Diffusion coefficient of a two-lane exclusion process

Each site of an infinite chain is a rung, with no particle (0), one in the upper (U) or lower (L) lane, or both (2). Strings of adjacent sites change at these rates:
U0 ⇌ 0U: 2 both ways
UL ⇌ 02: 1 both ways
20 ⇌ LU: 1 both ways
2L ⇌ L2: 1/2 both ways
U ⇌ L: 1 forward, 4 back
In equilibrium the sites are independent, and 0, U, L, 2 have probabilities 2/9, 4/9, 1/9, 2/9. Particles are conserved, so there is no gap: if nothing else is conserved, hydrodynamics predicts that a wave of small wave number k relaxes at the rate Dk². Bound the Green–Kubo coefficient D.

Bounds are rounded outwards (lower ones down, upper ones up). Percentages come from the printed bounds, and the one after “at least” is rounded down.

The density is 1, and the particle number's variance per site is χ = 4/9. By the Varadhan–Spohn formula, Dχ is the infimum of ΣPc(d + δG)². The sum is over the forward moves, of probability P, rate c and particle displacement d, and δG is the change in any weighted count G of local patterns. G = 0 gives Dχ ≤ (8/81)(2) + (4/81) + (4/81) + (2/81)(1/2) = 25/81, so D ≤ 25/36.

Upper bounds. Let N count a pattern, with * for any site. Scaling one count optimally removes b²/A, where b = ΣPc·d·δG and A = ΣPc·δG². For G = N(2U) − N(U2), the flux Pc splits by (d, δG), apart from (0, 0), as (0, −1): 56/729, (0, 1): 56/729, (1, −2): 64/6561, (1, −1): 176/2187, (1, 0): 1153/6561, (1, 1): 88/2187, (1, 2): 16/6561. The distinct gains from a pattern of up to 2 sites that contains no 0, alone or less its mirror image:
G | b | A | D ≤
N(UL) | 4/729 | 2048/6561 | 0.6943
N(U2) | 20/729 | 1124/6561 | 0.6846
N(L2) | −2/243 | 814/6561 | 0.6933
N(LU) − N(UL) | −8/729 | 2216/6561 | 0.6937
N(2U) − N(U2) | −40/729 | 2120/6561 | 0.6735
N(2L) − N(L2) | 4/243 | 52/243 | 0.6916
Together, N(2U) − N(U2) and N(LU) − N(UL) have A = [[2120,−872], [−872,2216]]/6561 and b = (−40/729, −8/729). The weights −A⁻¹b = (0.219, 0.118) remove b·A⁻¹b, and give D ≤ 0.6646.

Lower bounds. Take other reversible rates a, of either sign, on the same moves, such that forward minus backward rates in a window equal h(window less its last site) − h(window less its first). Then ΣPa·δG = 0 for every G, and Cauchy–Schwarz gives Dχ ≥ (ΣPad)²/Σ(Pa²/c).
With each rule padded to 2 sites (an odd extra site goes on the right), take a = 1 for U0→0U, 1 for UL→02, 1 for 20→LU, 1 for 2L→L2, and otherwise 0. Then h = [U] + [2], where brackets test a pattern. So Dχ ≥ (2/9)²/(16/81), and D ≥ 9/16.
With each rule padded to 3 sites (an odd extra site goes on the right), take a = 37 for U00→0U0, 37 for U0U→0UU, 37 for U0L→0UL, 37 for U02→0U2, 32 for UL0→020, 32 for ULU→02U, 32 for ULL→02L, 32 for UL2→022, 32 for 200→LU0, 32 for 20U→LUU, 32 for 20L→LUL, 32 for 202→LU2, 12 for 2L0→L20, 12 for 2LU→L2U, 12 for 2LL→L2L, 12 for 2L2→L22, 1 for 0UU→0LU, 1 for 0UL→0LL, 5 for 0U2→0L2, −1 for UU0→UL0, 4 for UU2→UL2, −1 for LU0→LL0, 4 for LU2→LL2, −5 for 2U0→2L0, −4 for 2UU→2LU, −4 for 2UL→2LL, and otherwise 0. Then h = 37[U*] − [UU] − [UL] − 5[U2] + 4[LU] + 4[LL] + 20[L2] + 32[2*]. So Dχ ≥ (64/9)²/(4828/27), and D ≥ 0.6362.

Optimizing over all patterns, or all such rates, within a window:
sites | independent choices of a | D ≥ | D ≤ | seconds
2 | 1 | 0.5625 | 0.6642 | <0.01
3 | 3 | 0.6362 | 0.6600 | 0.03
4 | 15 | 0.6506 | 0.6593 | 0.7
5 | 59 | 0.6560 | – | 1

So 0.6560 ≤ D ≤ 0.6593, a width of 0.50% of the upper bound. The uncorrelated estimate G = 0 is too high by at least 5.3%. With the same rates at other densities (a on 4 sites, G on 3):
density | bound from G = 0 | D ≥ | D ≤
49/209 | 1.421 | 1.405 | 1.409
19/35 | 1.142 | 1.105 | 1.115
51/35 | 0.3311 | 0.3103 | 0.3137
369/209 | 0.1754 | 0.1695 | 0.1703